Building the Kantorovich potential of five electrons on 6 sites of a triangular lattice

A finite lattice model has five electrons, at most two per site. Along two unit vectors at 60°, the sites are A (1,0), B (0,1), C (1,1), D (2,1), E (0,2), F (1,2):

   A
  B C D
   E F

The screened pair energy 100 exp(−r/2)/r is rounded to w = 61, 24, 18 at squared distances r² = 1, 3, 4. A pair on one site has w = 120. The mean occupations are ρ = A 0.45, B 0.65, C 1.9, D 0.45, E 0.85, F 0.7. A plan is a mixture of configurations (lists of occupied sites) with these means, and V is the least mean repulsion of any plan. No quantum state with these occupations has less.

The pair energies are
    A   B   C   D   E   F
A 120  61  61  24  24  18
B     120  61  18  61  24
C         120  61  61  61
D             120  24  61
E                 120  61
F                     120

Given any potential u on the sites, call a configuration's repulsion minus its sum of u its net energy. If c is the lowest of the 126 net energies, averaging gives V ≥ c + Σ u_i ρ_i. Start from the Hartree potential Σ_j w_ij ρ_j, rounded: u = A 253, B 298, C 417, D 256, E 322, F 303. The lowest is BCCEF, with c = 632 − 298 − 417 − 417 − 322 − 303 = −1125, so V ≥ −1125 + 1700.85 = 575.85.

If every lowest configuration has at most k electrons in a set S, but ρ(S) > k, raising u on S by δ gains δ(ρ(S) − k), until a fuller configuration ties. Each step scans many sets for an S with a large gain. It lists the configurations that are lowest, then one that ties with them soonest and its present net energy.
1. S = ABDF has ρ = 2.25 but gets 2 from BCCEF. BCDEF has 3 there, at 493 − 298 − 417 − 256 − 322 − 303 = −1103, so δ = 22. Now u = (275, 320, 417, 278, 322, 325), c = −1169, V ≥ 581.35.
2. S = ACDE has ρ = 3.65 but gets 3 from BCCEF, BCDEF. ACCEF has 4 there, at 589 − 275 − 417 − 417 − 322 − 325 = −1167, so δ = 2. Now u = (277, 320, 419, 280, 324, 325), c = −1175, V ≥ 582.65.
3. S = ABCDE has ρ = 4.3 but gets 4 from ACCEF, BCCEF, BCDEF. BCCDE has 5 there, at 589 − 320 − 419 − 419 − 280 − 324 = −1173, so δ = 2. Now u = (279, 322, 421, 282, 326, 325), c = −1183, V ≥ 583.25.
4. S = AB has ρ = 1.1 but gets 1 from ACCEF, BCCDE, BCCEF, BCDEF. ABCEF has 2 there, at 493 − 279 − 322 − 421 − 326 − 325 = −1180, so δ = 3. Now u = (282, 325, 421, 282, 326, 325), c = −1186, V ≥ 583.55.
5. S = ABCDF has ρ = 4.15 but gets 4 from ABCEF, ACCEF, BCCDE, BCCEF, BCDEF. ABCCF has 5 there, at 589 − 282 − 325 − 421 − 421 − 325 = −1185, so δ = 1. Now u = (283, 326, 422, 283, 326, 326), c = −1190, V ≥ 583.7.

The lowest configurations can now be mixed into ρ, and such a plan attains the bound:
probability | configuration | repulsion | sum of u
0.35 | ACCEF | 61 + 61 + 24 + 18 + 120 + 61 + 61 + 61 + 61 + 61 = 589 | 1779
0.3 | BCCDE | 61 + 61 + 18 + 61 + 120 + 61 + 61 + 61 + 61 + 24 = 589 | 1779
0.2 | BCCEF | 61 + 61 + 61 + 24 + 120 + 61 + 61 + 61 + 61 + 61 = 632 | 1822
0.1 | ABCDF | 61 + 61 + 24 + 18 + 61 + 18 + 24 + 61 + 61 + 61 = 450 | 1640
0.05 | BCCDF | 61 + 61 + 18 + 24 + 120 + 61 + 61 + 61 + 61 + 61 = 589 | 1779
Hence V = 0.35·589 + 0.3·589 + 0.2·632 + 0.1·450 + 0.05·589 = 583.7, which is 266.72 below the mean field, ½Σ_ij w_ij ρ_i ρ_j = 850.42. Relative to that 266.72, the gap was 2.9% initially, 0.88% after step 1, 0.17% after step 3 and 0.056% after step 4.

Other starting points would have given:
trial potential | u, rounded | lowest | V ≥ | gap
zero | 0, 0, 0, 0, 0, 0 | ABDEF | 376 | 78%
the Fermi–Amaldi potential, 4/5 of Σ_j w_ij ρ_j | 203, 238, 334, 204, 257, 242 | ACDEF | 576.3 | 2.8%
the potential of ρ less the one unit of charge nearest the site (its own first) | 166, 199, 297, 168, 211, 201 | ACDEF | 577 | 2.5%